Anticommutators of three-fermion operators for the Hubbard model on an infinite decorated chain of four sites per cell

The number of electrons is free. h is the hopping below for each spin, plus U(n↑ − ½)(n↓ − ½) on each site of one cell. H is the sum of h over all shifts of the site numbers by multiples of 4. Enclose the ground-state energy per cell, e₀, for
  (a) the hopping (−4c₁†c₂ − 4c₂†c₄ − 2c₃†c₄ − 2c₃†c₅ − 4c₃†c₇ − c₄†c₅ − c₄†c₆ − c₄†c₇ + h.c.), with U = 8
  (b) the hopping (−c₁†c₂ − c₂†c₄ − 2c₃†c₄ − 2c₃†c₅ − 3c₃†c₇ − c₄†c₅ − 3c₄†c₆ − c₄†c₇ + h.c.), with U = 24, 8, 8, 24 site by site
  (c) the hopping (−3c₁†c₂ − 4c₂†c₄ − 3c₃†c₄ − 3c₃†c₅ − 3c₃†c₇ − 3c₄†c₅ − c₄†c₆ − 3c₄†c₇ + h.c.), with U = 8
  (d) the hopping (−c₁†c₂ − 2c₂†c₄ − c₃†c₄ − c₃†c₅ − 2c₃†c₇ − 4c₄†c₅ − c₄†c₆ − 2c₄†c₇ + h.c.), with U = 32

Bounds are rounded outwards (lower ones down, upper ones up). Percentages come from the rounded numbers as printed.

(a) For the annihilator χ of one site and spin, let ζ = 2n − 1 for the opposite spin there. Let η be (U/8)ζχ plus each neighbour's annihilator times a share of that bond's hopping. Then η†η + ηη† is the number r², the sum of the squared coefficients. With A = rχ + η and B = rχ − η, A†A + BB† = 2r(r + K), where K is the site's shares of the bonds plus half its interaction. So K ≥ −r. Take, for one translate of each site,
  at c₅, η = ζc₅ − (1/2)c₃ − (1/2)c₄ − c₆, r² = 1 + 1/4 + 1/4 + 1 = 5/2
  at c₆, η = ζc₆ − (1/2)c₄ − 3c₅ − (5/2)c₈, r² = 1 + 1/4 + 9 + 25/4 = 33/2
  at c₇, η = ζc₇ − 2c₃ − (1/2)c₄ − (3/2)c₈ − (3/2)c₉ − 2c₁₁, r² = 1 + 4 + 1/4 + 9/4 + 9/4 + 4 = 55/4
  at c₄, η = ζc₄ − (3/2)c₂ − (1/2)c₃ − (1/2)c₅ − (1/2)c₆ − (1/2)c₇, r² = 1 + 9/4 + 1/4 + 1/4 + 1/4 + 1/4 = 17/4
Each bond's two shares add up to its hopping, so H is the sum of the K over sites and spins, and e₀ ≥ −2(√10/2 + √66/2 + √55/2 + √17/2) = −√10 − √17 − √55 − √66 ≥ −22.8257.

For an upper bound, use a product of dimers, between which hopping has mean 0. A dimer with hopping t and repulsions U and U′ has the ground-state energy −√(4t² + (U + U′)²/16), and a lone electron has −U/4. Take the dimers 1–2, 4–5, 6–8 and 7–11, repeated every eight sites. Averaging over two cells, e₀ ≤ (−√(64 + 16) − √(4 + 16) − √(64 + 16) − √(64 + 16))/2 = −7√5 ≤ −15.6524.

Hence −22.8257 ≤ e₀ ≤ −15.6524, a gap of 94% of the trial energy's depth below the level of separate atoms (at −8).

(b) Take, for one translate of each site,
  at c₅, η = 3ζc₅ − c₃ − (1/2)c₄ − (1/2)c₆, r² = 9 + 1 + 1/4 + 1/4 = 21/2
  at c₆, η = ζc₆ − (1/2)c₄ − (1/2)c₅, r² = 1 + 1/4 + 1/4 = 3/2
  at c₇, η = ζc₇ − (3/2)c₃ − (1/2)c₄ − c₈ − c₉ − (3/2)c₁₁, r² = 1 + 9/4 + 1/4 + 1 + 1 + 9/4 = 31/4
  at c₄, η = 3ζc₄ − c₂ − c₃ − (1/2)c₅ − (5/2)c₆ − (1/2)c₇, r² = 9 + 1 + 1 + 1/4 + 25/4 + 1/4 = 71/4
So e₀ ≥ −2(√42/2 + √6/2 + √31/2 + √71/2) = −√6 − √31 − √42 − √71 ≥ −22.9242.

Take the dimers 4–6, 7–11 and 8–10, repeated every eight sites, and one electron on each remaining site. Averaging over two cells, e₀ ≤ (−√(36 + 64) − √(36 + 16) − √(36 + 64) − 6 − 6)/2 = −16 − √13 ≤ −19.6055.

Hence −22.9242 ≤ e₀ ≤ −19.6055, a gap of 92% of the trial energy's depth below the level of separate atoms (at −16).

(c) Take, for one translate of each site,
  at c₅, η = ζc₅ − c₃ − c₄ − (3/2)c₆, r² = 1 + 1 + 1 + 9/4 = 21/4
  at c₆, η = ζc₆ − (1/2)c₄ − (3/2)c₅ − (3/2)c₈, r² = 1 + 1/4 + 9/4 + 9/4 = 23/4
  at c₇, η = ζc₇ − (3/2)c₃ − (3/2)c₄ − (3/2)c₈ − 2c₉ − (3/2)c₁₁, r² = 1 + 9/4 + 9/4 + 9/4 + 4 + 9/4 = 14
  at c₄, η = ζc₄ − (5/2)c₂ − (3/2)c₃ − 2c₅ − (1/2)c₆ − (3/2)c₇, r² = 1 + 25/4 + 9/4 + 4 + 1/4 + 9/4 = 16
So e₀ ≥ −2(√21/2 + √23/2 + √14 + 4) = −8 − 2√14 − √21 − √23 ≥ −24.8618.

Take the dimers 2–4 and 3–5 in every cell. Then e₀ ≤ −√(64 + 16) − √(36 + 16) = −4√5 − 2√13 ≤ −16.1553.

Hence −24.8618 ≤ e₀ ≤ −16.1553, a gap of 107% of the trial energy's depth below the level of separate atoms (at −8).

(d) Take, for one translate of each site,
  at c₅, η = 4ζc₅ − (1/2)c₃ − 2c₄ − (1/2)c₆, r² = 16 + 1/4 + 4 + 1/4 = 41/2
  at c₆, η = 4ζc₆ − (1/2)c₄ − (1/2)c₅ − c₈, r² = 16 + 1/4 + 1/4 + 1 = 35/2
  at c₇, η = 4ζc₇ − c₃ − c₄ − (1/2)c₈ − (1/2)c₉ − c₁₁, r² = 16 + 1 + 1 + 1/4 + 1/4 + 1 = 39/2
  at c₄, η = 4ζc₄ − c₂ − (1/2)c₃ − 2c₅ − (1/2)c₆ − c₇, r² = 16 + 1 + 1/4 + 4 + 1/4 + 1 = 45/2
So e₀ ≥ −2(√82/2 + √70/2 + √78/2 + 3√10/2) = −3√10 − √70 − √78 − √82 ≥ −35.7406.

Take the dimers 4–5, 7–11 and 8–9, repeated every eight sites, and one electron on each remaining site. Averaging over two cells, e₀ ≤ (−√(64 + 256) − √(16 + 256) − √(64 + 256) − 8 − 8)/2 = −8 − 8√5 − 2√17 ≤ −34.1347.

Hence −35.7406 ≤ e₀ ≤ −34.1347, a gap of 75% of the trial energy's depth below the level of separate atoms (at −32).